Jaynes–Cummings–Hubbard model on the stacked kagome lattice at filling 1/2

Each site of the infinite stacked kagome lattice (kagome layers directly above one another) holds any number of photons a, and one two-level atom with lowering operator σ, so that n = a†a + σ†σ counts excitations. A site has 4 in-plane bonds and 2 interlayer bonds.
H = −Σ_in-plane K_ij − ½ Σ_interlayer K_ij + Σ u_i, with K_ij = a_i†a_j + h.c. and u = −10(a†σ + σ†a).
Bound e, the lowest energy per site at mean density ⟨n⟩ = 1/2.

Bounds and percentage ranges are rounded outwards (lower ends down, upper ends up). Gaps and other percentages come from the printed numbers.

Anderson's bound writes H as a sum of overlapping cluster Hamiltonians h, each at least its lowest level. A chemical potential handles the density: replacing u by v = u + 11.4n shifts e by 5.7. Each h conserves N = Σ n, so small N can be diagonalized (levels at or near the minimum are rounded down, to certified floors). For the tail of large N, h is bounded by a sum of one-site floors, since ±K_ij ≤ n_i + n_j, and a tangent to the lower polariton, −10√n, gives u ≥ −11/2 − (50/11)n.
An in-plane bond has h = −K₁₂ + 0.2(v₁ + v₂). On |σ, σ⟩, |a, σ⟩, |a, a⟩, |aσ, 0⟩, |a², 0⟩ (symmetrized) it is [4.56, −2√2, 0, 0, 0; −2√2, 4.56, −2√2, −1, 0; 0, −2√2, 4.56, 0, −2; 0, −1, 0, 4.56, −2√2; 0, 0, −2, −2√2, 4.56]. For N = 0…5 the lowest levels are 0, −0.2816, −0.272, 0.073, 0.575, 1.174. For whole n the floor is (102/275)n − 1.1 ≥ 0.36n − 1.1 on each end, so h ≥ 0.36N − 2.2, which is at least −0.04 from N = 6 on.
An interlayer bond has 1/2 times the h of an in-plane bond.
So e ≥ −5.7 + 2 × (−0.2816) − 0.1408 ≥ −6.404.

Trial states bound e from above. The best Gutzwiller product of one-site states that was found has probabilities P(0), P(1), … ≈ 0.552, 0.399, 0.046, 0.003, <0.001, … with |⟨a⟩| = 0.55 and |⟨σ⟩| = 0.37. From its unrounded amplitudes, on-site energy −4.5875 and hopping −1.5367 give e ≤ −6.124. Products of clusters of 2 sites, holding 1/4 of the in-plane bonds, give −6.126. Those of 3 sites, holding 1/2 of the in-plane bonds, give −6.129.

In the table, a cluster's bonds first have equal weights within a class, each with its share of its ends. Then each u, n and bond gets its own weight. The chemical potential is optimized for every entry. Sectors up to the listed N (lower for a row's smaller clusters) are certified one by one, on symmetric states, which hold the lowest level by Perron–Frobenius. Gaps from the reweighted bounds to −6.129 are relative to T = 1.53, the size of the hopping energy in the cluster product.
clusters | sites | N ≤ | states in the largest sector | e ≥ (equal) | e ≥ (reweighted) | gap | seconds
bonds | 2, 2 | 18 | 37 | −6.404 | −6.404 | 18% | 0.1
pairs of adjacent bonds of one class | 3, 3 | 10 | 211 | −6.266 | −6.266 | 9.0% | 0.4
triangles + interlayer bonds | 3, 2 | 10 | 77 | −6.290 | −6.285 | 10% | 0.09
4-rings | 4 | 12 | 1186 | −6.277 | −6.277 | 9.7% | 0.2

For the pairs of adjacent bonds of one class, leaving the weights of n or of u unoptimized gives −6.266 or −6.266. With all weights free, also making equivalent sites agree on every P(n) up to n = 4 adds nothing visible. Thus −6.266 ≤ e ≤ −6.129, and the Gutzwiller bound is too high by 0.32% to 9.3% of T.

With the hopping scaled by s, using reweighted pairs of adjacent bonds of one class:
s | e ≥ | Gutzwiller e ≤
1/4 | −5.251 | −5.186
1/2 | −5.552 | −5.440
3/4 | −5.893 | −5.758
5/4 | −6.664 (limited by the tail) | −6.523
3/2 | −7.083 | −6.949
2 | −7.975 (limited by the tail) | −7.857
As e is concave in s, the true hopping energy at s = 1 is at least (−7.975 + 6.129)/1 = −1.846 and at most (−6.129 + 5.251)/0.75 < −1.170.